Saturation field of competing exchange on a modulated triangular lattice, J = (0.4, −1, 0.8)

Spins 1/2 sit on an infinite triangular lattice with a periodic pattern of couplings. Its 2D cell has two sites (A, B), and A(1,0) is A shifted by (1,0) cells. Each cell's six bonds form three symmetry classes:
class 1, J₁ = 0.4: A–A(1,0) (making chains)
class 2, J₂ = −1: B–B(1,0) (making chains)
class 3, J₃ = 0.8: A–B, A–B(1,0), A–B(0,1), A–B(1,1) (making a connected net)
H = Σ J Sᵢ·Sⱼ − h Σ Sᶻᵢ counts each bond once, with ħ = 1. Bound h*, the least h at which the fully polarized state is a ground state.

Bounds are rounded outwards (lower ones down, upper ones up), and a tiny safety margin can shift even round values. Gaps come from the printed bounds.

Let p₁, p₂, p₃ average the singlet projector Π = 1/4 − S·S by class, and n average ν = 1/2 − Sᶻ. A cell's energy exceeds the polarized state's by −0.4 p₁ + p₂ − 3.2 p₃ + 2hn. Since 0 ≤ Πᵢⱼ ≤ νᵢ + νⱼ, and the antiferromagnetic couplings sum to 4 at A and 3.2 at B, h* ≤ 4.

Give a magnon, or one flipped spin, the amplitudes u = 1, −1 on A, B in every cell. A bond's Π is then (Δu)²/2, and by class Σ(Δu)² is 0, 0 and 4 × 2² = 16. So h* ≥ (0.8 × 16)/(2 × 2) = 16/5 = 3.2.

A search for compact bound states of two, three or four magnons found none that beats one magnon.

Spread the coefficients of −0.4 p₁ + p₂ − 3.2 p₃ + 2hn over a cluster to make an operator W, perhaps with added terms whose weights cancel over equivalent places. If W ≥ 0, then summing its symmetry copies shows that no state lies below the polarized one, so h* ≤ h. Here is one of 12 clusters tried with tuned weights, the best trade-off of bound and simplicity in its size range:
I, a triangle with two of its nine neighbours: A, B, B(1,0), A(1,0), A(−1,0)
The table has the best h at which a search by Newton's method certified each, to 0.001, with the number of free weights in brackets.
cluster | sites | equal weights | tuned weights | added pair terms | added three-site terms | gap relative to 3.200 | seconds
I | 5 | 3.864 | 3.201 (2) | 3.201 (4) | 3.201 (5) | 0.031% | 0.3

At h = 3.21, number the sites of I from 1 to 5 and share out these weights evenly:
Π, class 1, total −0.4: −0.4 over 1–4, 1–5
Π, class 2, total 1: 1 over 2–3
Π, class 3, total −3.2: −1.3 over 1–2, 1–3; −1.9 over 2–5, 3–4
ν, A sites, total 3.21: 1.3 over 1; 1.91 over 4, 5
ν, B sites, total 3.21: 3.21 over 2, 3
With 1 to 5 flipped spins, W's lowest levels are 0.0040, 0.25, 1.1, 3.6, 6.4. Interval Cholesky factorization proves W ≥ 0.0039 outside the polarized state, where it vanishes, so h* ≤ 3.21. The table's 3.201 comes from a separate certificate at that h, with the weights tuned to seven decimals.

The best upper bound is the table's entry for I with tuned weights, whose certificate isn't printed. So 3.200 ≤ h* ≤ 3.201. The two sides are only 0.001 apart.